The equation of state of the Hubbard model on a chain with four-rings, hexagons and five sites per cell

Spin-½ electrons move on an infinite one-dimensional lattice with sites A, B, C, D and E in each cell. Each cell's bonds, with the far end's cell offset in brackets, are of four types:
  α: A–D, B–D
  β: A–E, B–E
  γ: C–E
  δ: D–E(1), E–D(1)
Coordination numbers are 2 for A and B, 1 for C, 4 for D, and 5 for E.

  H = −Σ_bonds t T_ij + Σ_sites U d_i,

with T_ij = Σ_σ (c†_iσ c_jσ + h.c.), n_i = n_i↑ + n_i↓ and d_i = n_i↑ n_i↓. Here t = 1 and U = 4. Let e(n) be the ground-state energy per site at n electrons per site. What do bounds on it prove about the chemical potential, the charge gap at n = 2/5 and phase separation?

Bounds are rounded outwards (lower ones down, upper ones up), and the lines' intercepts down. Percentages come from the printed numbers.

Lower bounds come from Anderson's argument. In a symmetry-averaged state equivalent terms have equal means, so one cell of H − μ Σ n_i has the same mean as any cluster operator h with the same total coefficient for each type of term. That mean is at least the lowest level of h over all particle numbers, or the sum of these if several clusters share h. The equivalent sites are A ~ B. The coefficients are optimized on the sites A0 C0 D0 E0 (I) and A0 D0 E0 E1 (II), and then on A0 B0 C0 D0 E0 A1 D1 E1, there with T_ij and S_i·S_j allowed on further pairs (S_i the spin at i), in 17 s a point. Sites are named by position, so B1 is site B of cell 1. Upper bounds are from matrix-product states of bond dimension up to 56. The gap between the two is given relative to the energy that the upper bound gains over uncorrelated sites, filled at random so as to minimize just the on-site terms.

At n = 2/5, with sites numbered from 1 as listed, the coefficients on four sites, at μ = −1.6, round to
  h on I = −0.34 T_13 − 0.73 T_14 − T_24 + 2.26 d_1 + 4 d_2 + 0.19 d_3 + 0.92 d_4 + 1.04 n_1 + 1.6 n_2 + 0.2 n_3 + 0.9 n_4.
  h on II = −1.66 T_12 − 1.27 T_13 − 2 T_24 + 5.74 d_1 + 3.81 d_2 + 0.5 d_3 + 2.58 d_4 + 2.16 n_1 + 1.4 n_2 + 0.08 n_3 + 0.62 n_4.
With 0, 1, 2, … electrons the lowest levels are about 0.00, −0.207, −0.202, 0.14, 0.64, 2.33, 5.16, 8.99, 14.85 on I; 0.00, −1.51, −2.392, −2.392, −2.06, 0.92, 5.06, 12.16, 21.15 on II. The proved minima give e ≥ [−0.2070 − 2.3918 − 1.6 × 2]/5 ≥ −1.160.

The table's other lower bounds, including all those on 8 sites, come from separate certificates that are not shown. Unless stated otherwise, what follows uses the better lower bound in each row. Each certificate holds at every density, as a line of slope μ below e(n).
n | lower bound, 4 sites | lower bound, 8 sites | upper bound | uncorrelated sites | gap | the better bound's line
1/5 | −0.653 | −0.637 | −0.544 | 0 | 17% | −0.041 − 2.98n
2/5 | −1.160 | −0.961 | −0.825 | 0 | 16% | −0.535 − 1.065n
3/5 | −1.399 | −1.091 | −0.931 | 0 | 17% | −0.905 − 0.31n
4/5 | −1.436 | −1.013 | −0.837 | 0 | 21% | −1.531 + 0.647n
1 | −1.241 | −0.827 | −0.650 | 0 | 27% | −2.827 + 2n
6/5 | −0.636 | −0.213 | −0.037 | 0.800 | 21% | −4.237 + 3.353n
Exactly, e(0) = 0 and e(2) = 4.

Since e is convex, its slopes on either side of n lie between those of any chords to a lower and a higher density. The best chords give:
  n = 1/5: μ ≥ (−0.637 − 0)/0.2 ≥ −3.19 and μ ≤ (−0.825 + 0.637)/0.2 ≤ −0.94
  n = 2/5: μ ≥ (−0.961 + 0.544)/0.2 ≥ −2.09 and μ ≤ (−0.931 + 0.961)/0.2 ≤ 0.15
  n = 3/5: μ ≥ (−1.091 + 0.825)/0.2 ≥ −1.33 and μ ≤ (−0.650 + 1.091)/0.4 ≤ 1.11
  n = 4/5: μ ≥ (−1.013 + 0.931)/0.2 ≥ −0.41 and μ ≤ (−0.650 + 1.013)/0.2 ≤ 1.82
  n = 1: μ ≥ (−0.827 + 0.931)/0.4 ≥ 0.26 and μ ≤ (−0.037 + 0.827)/0.2 ≤ 3.95
  n = 6/5: μ ≥ (−0.213 + 0.650)/0.2 ≥ 2.18 and μ ≤ (4 + 0.213)/0.8 ≤ 5.27
The charge gap at n = 2/5, the jump of the slope, is at most 0.15 + 2.09 = 2.24. Chords cannot show that it is positive.

If two densities coexist, e is linear between them. That rules out these pairs, and any that enclose them:
  0 and 2/5: mixed with weights 1/2 and 1/2, they have energy at least −0.481, but e(1/5) ≤ −0.544;
  1/5 and 4/5: mixed with weights 2/3 and 1/3, they have energy at least −0.763, but e(2/5) ≤ −0.825;
  2/5 and 1: mixed with weights 2/3 and 1/3, they have energy at least −0.917, but e(3/5) ≤ −0.931;
  4/5 and 6/5: mixed with weights 1/2 and 1/2, they have energy at least −0.613, but e(1) ≤ −0.650;
  1 and 2: mixed with weights 4/5 and 1/5, they have energy at least 0.138, but e(6/5) ≤ −0.037.

At a given μ the density minimizes e − μn. A line a + sn and a trial value Φ of e − μn then require a + (s − μ)n ≤ Φ.
  At μ = −1.5 the state with n = 1/5 reaches −0.244, so n ≥ (−0.244 + 0.041)/(−2.98 + 1.5) ≥ 0.13 and n ≤ (−0.244 + 0.905)/(−0.31 + 1.5) ≤ 0.56.
  At μ = −0.5 the state with n = 3/5 reaches −0.631, so n ≥ (−0.631 + 0.041)/(−2.98 + 0.5) ≥ 0.23 and n ≤ (−0.631 + 1.531)/(0.647 + 0.5) ≤ 0.79.
  At μ = 1 the state with n = 1 reaches −1.650, so n ≥ (−1.650 + 0.905)/(−0.31 − 1) ≥ 0.56 and n ≤ (−1.650 + 4.237)/(3.353 − 1) ≤ 1.10.
  At μ = 2 the state with n = 1 reaches −2.650, so n ≥ (−2.650 + 1.531)/(0.647 − 2) ≥ 0.82 and n ≤ (−2.650 + 4.237)/(3.353 − 2) ≤ 1.18.